Two-electron density-matrix bounds for GeAs at 3.6 Å, (7e, 7o)

The bond is stretched from 2.14 to 3.6 Å. H is the Coulomb Hamiltonian of 7 electrons in the 7 natural orbitals of a ²B₁ CASSCF/cc-pVDZ solution, with 29 inner orbitals (15 a₁, 2 a₂, 6 b₁, 6 b₂) kept full. This finite model is defined by its integrals in double precision, and its lower bounds say nothing about the continuum.

Orbitals (C2v labels; main atomic weights):
1 (a₁): Ge 4sσ
2 (a₁): σ; As 4p 54%, Ge 4p 45%
3 (b₂): π; As 4p 52%, Ge 4p 48%
4 (b₁): As 4pπ
5 (b₂): π*; Ge 4p 52%, As 4p 48%
6 (a₁): σ*; Ge 4p 54%, As 4p 45%
7 (b₁): Ge 4pπ

The determinant Φ with occupations |2221000⟩ and unpaired spins up lies at −4309.2950 hartree. E is H's lowest doublet eigenvalue, in millihartree (mEh) from there, and −E will be called the correlation energy. How closely does each positivity condition bound E, and what does it forbid?

Energy bounds are rounded outwards (lower ones down, upper ones up). The gaps and percentages that follow come from the printed numbers, and are rounded down where marked ≥.

⟨H⟩ is linear in the one- and two-electron density matrices (the moments), so its minimum under conditions that every state obeys is a lower bound, here certified in interval arithmetic. The minimizing moments are called the optimum. With annihilators a, occupations n = a†a and their total N, ⟨B†B⟩ ≥ 0 for any linear combination B of monomials aa (D), a†a† (Q) or a†a (G). For aaa (T1) or a†aa (T2), the three-electron terms cancel in ⟨B†B + BB†⟩ ≥ 0. With S_z = S = 1/2, the sum rules are ⟨X(N↑ − 4)⟩ = ⟨X(N↓ − 3)⟩ = ⟨XS₊⟩ = 0 for X = 1 or a†a. They fix 6 ↑↑, 12 ↑↓ and 3 ↓↓ electron pairs, and 3, 12 and 6 hole pairs. The 503 distinct moments fill blocks of these sizes.
operators | A₁ | A₂ | B₁ | B₂
D, Q, ΔS_z = 0 | 17 | 8 | 12 | 12
D, Q, ΔS_z = ±1 | 5 | 4 | 6 | 6
G, ΔS_z = 0 | 34 | 16 | 24 | 24
G, ΔS_z = ±1 | 17 | 8 | 12 | 12
T1, ΔS_z = ±1/2 | 39 | 36 | 36 | 36
T1, ΔS_z = ±3/2 | 7 | 12 | 8 | 8
T2, ΔS_z = ±1/2 | 138 | 108 | 122 | 122
T2, ΔS_z = ±3/2 | 39 | 36 | 36 | 36

H couples Φ by V = 115 mEh to a function with occupations |2201200⟩ that lies Δ = 52 above it, so those two alone reach about Δ/2 − √(V² + Δ²/4) = −92. Full CI (196 ²B₁ functions) gives a state Ψ with the leading weights |2221000⟩ 0.331, |2201200⟩ 0.190, |2211100⟩ 0.155, |2111110⟩ 0.090, |2021020⟩ 0.057, |2121010⟩ 0.049 and occupations 1.964, 1.552, 1.173, 1.000, 0.827, 0.447, 0.037. With such a weight, Φ may lie well above the Hartree–Fock determinant, which would make relative gaps look smaller. Ψ proves E ≤ −181.197 and is numerically exact, so a lower bound's gap to that is its own slack. Among cheaper upper bounds, CISD (44 functions) gives −141, CISDT (115 functions) gives −159 and CISDTQ (177 functions) gives −179.31, with excitations counted by orbital occupations.

In the ladder, Pauli caps each spin orbital at one electron. An eigenvalue is the least value of a condition's mean square over B with coefficients of norm 1, and the last column has those below −10⁻⁵ of the next two conditions, at each optimum.
conditions | E ≥ | gap | gap over −E | seconds | eigenvalues
D | −2430 | 2248.803 | 1241% | 0.07 | Q −2.5, G −8.9
D+Pauli | −1966 | 1784.803 | 985% | 0.07 | Q −1.0, G −4.5
DQ | −1133 | 951.803 | 525% | 0.09 | G −1.9, T1 −0.50
DG | −208.0 | 26.803 | 15% | 0.1 | Q −0.12, T1 −0.12
DQG | −189.75 | 8.553 | 4.7% | 0.2 | T1 −0.037, T2 −0.056
DQG+T1 | −183.42 | 2.223 | 1.2% | 0.3 | T2 −0.016
DQG+T2 | −181.665 | 0.468 | 0.26% | 2.1 | T1 −0.00043
DQG+T1+T2 | −181.643 | 0.446 | 0.25% | 2.2 | –

D alone lets orbital 1 [Ge 4sσ] hold 3.41 electrons, and Pauli closes 21% of the D gap.

The D+Pauli optimum violates Q, for example on orbitals 1 [Ge 4sσ] and 7 [Ge 4pπ]. For B = a†₁↑a†₇↑, B†B = (1−n₁↑)(1−n₇↑) = 1 − n₁↑ − n₇↑ + n₁↑n₇↑ has the mean 0.001 in Ψ, but −0.959 in that optimum. In all, Q closes 47% of the D+Pauli gap. Imposing this inequality alone gives E ≥ −1894, or 8.6% of the gain from Q. All of Q on these 2 orbitals gives E ≥ −1678, or 35% of that gain.

The DQ optimum violates G, for example on orbitals 4 [As 4pπ] and 7 [Ge 4pπ]. For B = a†₄↑a₇↓, B†B = (1−n₄↑)n₇↓ = n₇↓ − n₄↑n₇↓ has the mean 0.003 in Ψ, but −0.888 in that optimum. In all, G closes 99.1% of the DQ gap. Imposing this inequality alone gains next to nothing. All of G on these 2 orbitals gives E ≥ −1130, or 0.3% of the gain from G.

The DG optimum violates Q, for example on orbitals 1 [Ge 4sσ], 2 [σ] and 6 [σ*]. Take B₁ = a†₁↑a†₁↓ and B₂ = a†₂↑a†₆↓.
rounded mean of | Ψ | DG
B₁†B₁ = (1−n₁↑)(1−n₁↓) = 1 − n₁↑ − n₁↓ + n₁↑n₁↓ | 0.017 | 0.040
B₂†B₂ = (1−n₂↑)(1−n₆↓) = 1 − n₂↑ − n₆↓ + n₂↑n₆↓ | 0.030 | 0.021
B₁†B₂ = a₁↓a₁↑a†₂↑a†₆↓ = a†₂↑a†₆↓a₁↓a₁↑ | 0.003 | 0.060
In the last column the cross term's size exceeds the Cauchy–Schwarz limit √(0.040×0.021) = 0.029. For B = B₁ − B₂, ⟨B†B⟩ = 0.040 + 0.021 − 2×0.060 = −0.059, against 0.041 in Ψ. In all, Q closes 68% of the DG gap. Imposing this 2×2 block alone gives E ≥ −207.8, or 1.1% of the gain from Q. All of Q on these 3 orbitals gives E ≥ −205.4, or 14% of that gain.

The DQG optimum violates T1, for example on orbitals 2 [σ], 4 [As 4pπ] and 6 [σ*]. Take B₁ = a₄↓a₂↓a₂↑ and B₂ = a₆↓a₄↑a₂↓ (braces are anticommutators).
rounded mean of | Ψ | DQG
{B₁†, B₁} = n₂↑n₂↓n₄↓ + (1−n₂↑)(1−n₂↓)(1−n₄↓) = 1 − n₂↑ − n₂↓ − n₄↓ + n₂↑n₂↓ + n₂↑n₄↓ + n₂↓n₄↓ | 0.220 | 0.243
{B₂†, B₂} = n₂↓n₄↑n₆↓ + (1−n₂↓)(1−n₄↑)(1−n₆↓) | 0.087 | 0.031
{B₁†, B₂} = −[n₂↓ + (1−n₂↓)]a†₂↑a†₄↓a₆↓a₄↑ = −a†₂↑a†₄↓a₆↓a₄↑ | 0.134 | 0.122
In the last column the cross term's size exceeds the Cauchy–Schwarz limit √(0.243×0.031) = 0.087. For B = B₁ − 2B₂, ⟨B†B + BB†⟩ = 0.243 + 4×0.031 − 4×0.122 = −0.121, against 0.032 in Ψ. In all, T1 closes 74% of the DQG gap. Imposing this 2×2 block alone gives E ≥ −189.71, or 0.6% of the gain from T1. All of T1 on these 3 orbitals gives E ≥ −189.20, or 8.7% of that gain.

The DQG optimum violates T2, for example on orbitals 2 [σ], 4 [As 4pπ] and 6 [σ*]. Take B₁ = a†₄↑a₂↓a₂↑ and B₂ = a†₄↓a₆↓a₂↓.
rounded mean of | Ψ | DQG
{B₁†, B₁} = n₂↑n₂↓(1−n₄↑) + (1−n₂↑)(1−n₂↓)n₄↑ = n₄↑ + n₂↑n₂↓ − n₂↑n₄↑ − n₂↓n₄↑ | 0.220 | 0.248
{B₂†, B₂} = n₂↓(1−n₄↓)n₆↓ + (1−n₂↓)n₄↓(1−n₆↓) | 0.087 | 0.028
{B₁†, B₂} = −[n₂↓ + (1−n₂↓)]a†₂↑a†₄↓a₆↓a₄↑ = −a†₂↑a†₄↓a₆↓a₄↑ | 0.134 | 0.122
In the last column the cross term's size exceeds the Cauchy–Schwarz limit √(0.248×0.028) = 0.083. For B = B₁ − 2B₂, ⟨B†B + BB†⟩ = 0.248 + 4×0.028 − 4×0.122 = −0.128, against 0.032 in Ψ. In all, T2 closes 95% of the DQG gap. Imposing this 2×2 block alone gives E ≥ −189.71, or 0.5% of the gain from T2. All of T2 on these 3 orbitals gives E ≥ −189.19, or 6.9% of that gain.

The DQG+T1 optimum violates T2, for example on orbitals 1 [Ge 4sσ], 2 [σ] and 6 [σ*]. Take B₁ = a†₁↓a₆↑a₁↑ and B₂ = a†₁↓a₂↑a₁↑.
rounded mean of | Ψ | DQG+T1
{B₁†, B₁} = n₁↑(1−n₁↓)n₆↑ + (1−n₁↑)n₁↓(1−n₆↑) = n₁↓ − n₁↑n₁↓ + n₁↑n₆↑ − n₁↓n₆↑ | 0.0014 | 0.0006
{B₂†, B₂} = n₁↑(1−n₁↓)n₂↑ + (1−n₁↑)n₁↓(1−n₂↑) | 0.0004 | −0.0001
{B₁†, B₂} = [n₁↑(1−n₁↓) − (1−n₁↑)n₁↓]a†₆↑a₂↑ = (n₁↑ − n₁↓)a†₆↑a₂↑ | −0.0004 | −0.0017
The last column's −0.0001 for B₂ is already impossible, and the cross term makes it worse. For B = B₁ + B₂, ⟨B†B + BB†⟩ = 0.0006 − 0.0001 − 2×0.0017 = −0.0029, against 0.0010 in Ψ. In all, T2 closes 80% of the DQG+T1 gap. Imposing this 2×2 block alone gains next to nothing. All of T2 on these 3 orbitals gives E ≥ −183.33, or 5.1% of the gain from T2.

The optima's moments, here and above, are uncertified. In this selection, n with no arrow counts both spins, and S is an orbital's spin.
rounded mean of | Ψ | DQG+T1+T2 | DQG+T1 | DQG | DQ
n₁ | 1.964 | 1.963 | 1.961 | 1.938 | 1.331
n₂ | 1.552 | 1.552 | 1.559 | 1.580 | 0.937
n₃ | 1.173 | 1.189 | 1.207 | 1.177 | 1.006
n₄ | 1.000 | 1.000 | 1.005 | 1.003 | 1.000
n₅ | 0.827 | 0.811 | 0.787 | 0.822 | 0.994
n₆ | 0.447 | 0.446 | 0.428 | 0.415 | 0.827
n₇ | 0.037 | 0.039 | 0.053 | 0.065 | 0.906
a†₅↑a†₅↓a₃↓a₃↑ | −0.347 | −0.346 | −0.346 | −0.340 | −0.343
a†₆↑a†₆↓a₂↓a₂↑ | −0.304 | −0.303 | −0.308 | −0.345 | −0.151
a†₇↑a†₇↓a₁↓a₁↑ | −0.126 | −0.125 | −0.126 | −0.159 | −0.036
S₄·S₅ | −0.093 | −0.090 | −0.074 | −0.110 | −0.183
S₃·S₄ | −0.092 | −0.092 | −0.084 | −0.122 | −0.144

So −181.643 ≤ E ≤ −181.197. CISD provably holds at least 141/189.75 ≥ 74.3% of the correlation energy by DQG, and 141/181.643 ≥ 77.6% by DQG+T1+T2.